Frustrating spins 1 on a polyhedron of 8 triangles and 2 quadrilaterals

All 8 sites have spin s = 1. H = Σ J Sᵢ·Sⱼ over 16 bonds:
J = 4 on 3–5, 3–8, 5–6, 6–8
J = 1 on 1–5, 2–5, 2–8, 4–5, 5–7, 7–8
J = x on 1–2, 1–6, 2–3, 3–4, 4–7, 6–7
As x rises from 0, bound the first point x* at which the ground state's total spin changes.

Bounds are rounded outwards (lower ones down, upper ones up), and the intercepts and slopes of the states' lines are rounded up. Percentages come from the printed bounds.

Write H = A + xB. For x ≤ 0, Lieb–Mattis applies to the sublattices {1,2,3,4,6,7} and {5,8}, of spins 6×1 = 6 and 2×1 = 2, so S = 4. Let E be the lowest energy with S = 4, and F that of the other 8 sectors. Certified diagonalization (<0.1 s) gives, at x = 0:
S | multiplets | energy ≥ | slope ⟨B⟩ ≤
0 | 91 | −24.817 | −3.002
1 | 232 | −25.529 | −0.693
2 | 280 | −26.300 | 1.666
3 | 238 | −27.015 | 3.479
4 | 154 | −27.786 | 5.332
5 | 76 | −20.451 | 4.927
6 | 28 | −10.003 | 4.994
7 | 7 | 4.076 | 5.404
The one sector left out has energy ≥ 21.999.

Split B into solvable pieces, with S(…) summing spins:
  0.5 S₁·S(2,6) ≥ −0.5×1×(2 + 1) = −1.5; likewise S₄·S(3,7)
  0.5 S₂·S(1,3) ≥ −0.5×1×(2 + 1) = −1.5; likewise S₇·S(4,6)
  0.5 S₃·S(2,4) ≥ −0.5×1×(2 + 1) = −1.5; likewise S₆·S(1,7)
Pairs in several pieces get their full J: 2×0.5 = 1 on 1–2, 1–6, 2–3 (and pairs equivalent by symmetry). So B ≥ −2×1.5 − 2×1.5 − 2×1.5 = −9. By Weyl, F ≥ −27.015 − 9x while E's state at x = 0 gives E ≤ −27.785 + 5.332x, so x* ≥ 0.77/14.332 ≥ 0.0537.

E and F are concave, so they lie above their chords and below their states' lines ⟨A⟩ + x⟨B⟩. The spin holds while one of E's lines is under F's chords, and has changed once one of F's lines is under E's chords. A coarse scan first finds the spin changed at x = 0.5, so start there.
x = 0.5: E ≥ −25.198 with line −27.685 + 4.975x, and F ≥ −26.664 (S = 0) with line −24.639 − 4.048x.
  −27.785 + 5.332x minus F's chord is −0.77 at 0 and 1.545 at 0.5, so x* ≥ 0.5×0.77/2.315 ≥ 0.16.
  −24.639 − 4.048x minus E's chord is 3.147 at 0 and −1.465 at 0.5, so x* ≤ 0.5×3.147/4.612 ≤ 0.35.
x = 0.3: E ≥ −26.212 with line −27.756 + 5.15x, and F ≥ −26.14 (S = 3) with line −26.781 + 2.141x.
  [0, 0.3] is safe: at worst, at 0.3, −26.211 < −26.140.
  −27.756 + 5.15x minus F's chord is −0.071 at 0.3 and 1.483 at 0.5, so x* ≥ 0.3 + 0.2×0.071/1.554 ≥ 0.309.
  −26.781 + 2.141x minus E's chord is 0.0733 at 0.3 and −0.5125 at 0.5, so x* ≤ 0.3 + 0.2×0.0733/0.5858 ≤ 0.326.
x = 0.33: E ≥ −26.0573 with line −27.749 + 5.1268x, and F ≥ −26.1058 (S = 2) with line −25.9006 − 0.6215x.
  −27.749 + 5.1268x minus F's chord is −0.07096 at 0.3 and 0.048644 at 0.33, so x* ≥ 0.3 + 0.03×0.07096/0.119604 ≥ 0.3177.
  −25.9006 − 0.6215x minus E's chord is 0.12495 at 0.3 and −0.048395 at 0.33, so x* ≤ 0.3 + 0.03×0.12495/0.173345 ≤ 0.3217.
x = 0.32: E ≥ −26.1086 with line −27.7515 + 5.1345x, and F ≥ −26.0997 (S = 2) with line −25.9074 − 0.6005x.
  [0.3, 0.32] is safe: at worst, at 0.32, −26.108 < −26.100.
  −27.7515 + 5.1345x minus F's chord is −0.00876 at 0.32 and 0.048685 at 0.33, so x* ≥ 0.32 + 0.01×0.00876/0.057445 ≥ 0.3215.
  −25.9074 − 0.6005x minus E's chord is 0.00904 at 0.32 and −0.048265 at 0.33, so x* ≤ 0.32 + 0.01×0.00904/0.057305 ≤ 0.3216.

So 0.3215 ≤ x* ≤ 0.3216. The width is 0.031% of the lower end, and Weyl's bound reached 17% of that end. To first order in x, S = 0 would cross at (−24.817 + 27.786)/(5.332 + 3.002) ≈ 0.356. Classical spins start to cant near 0.388. Further diagonalization finds a ground state with S = 2 at x = 0.323; S = 0 at x = 0.5, 1, 1.5, 2 and 3; S = 1 at x = 5; S = 2 at x = 10.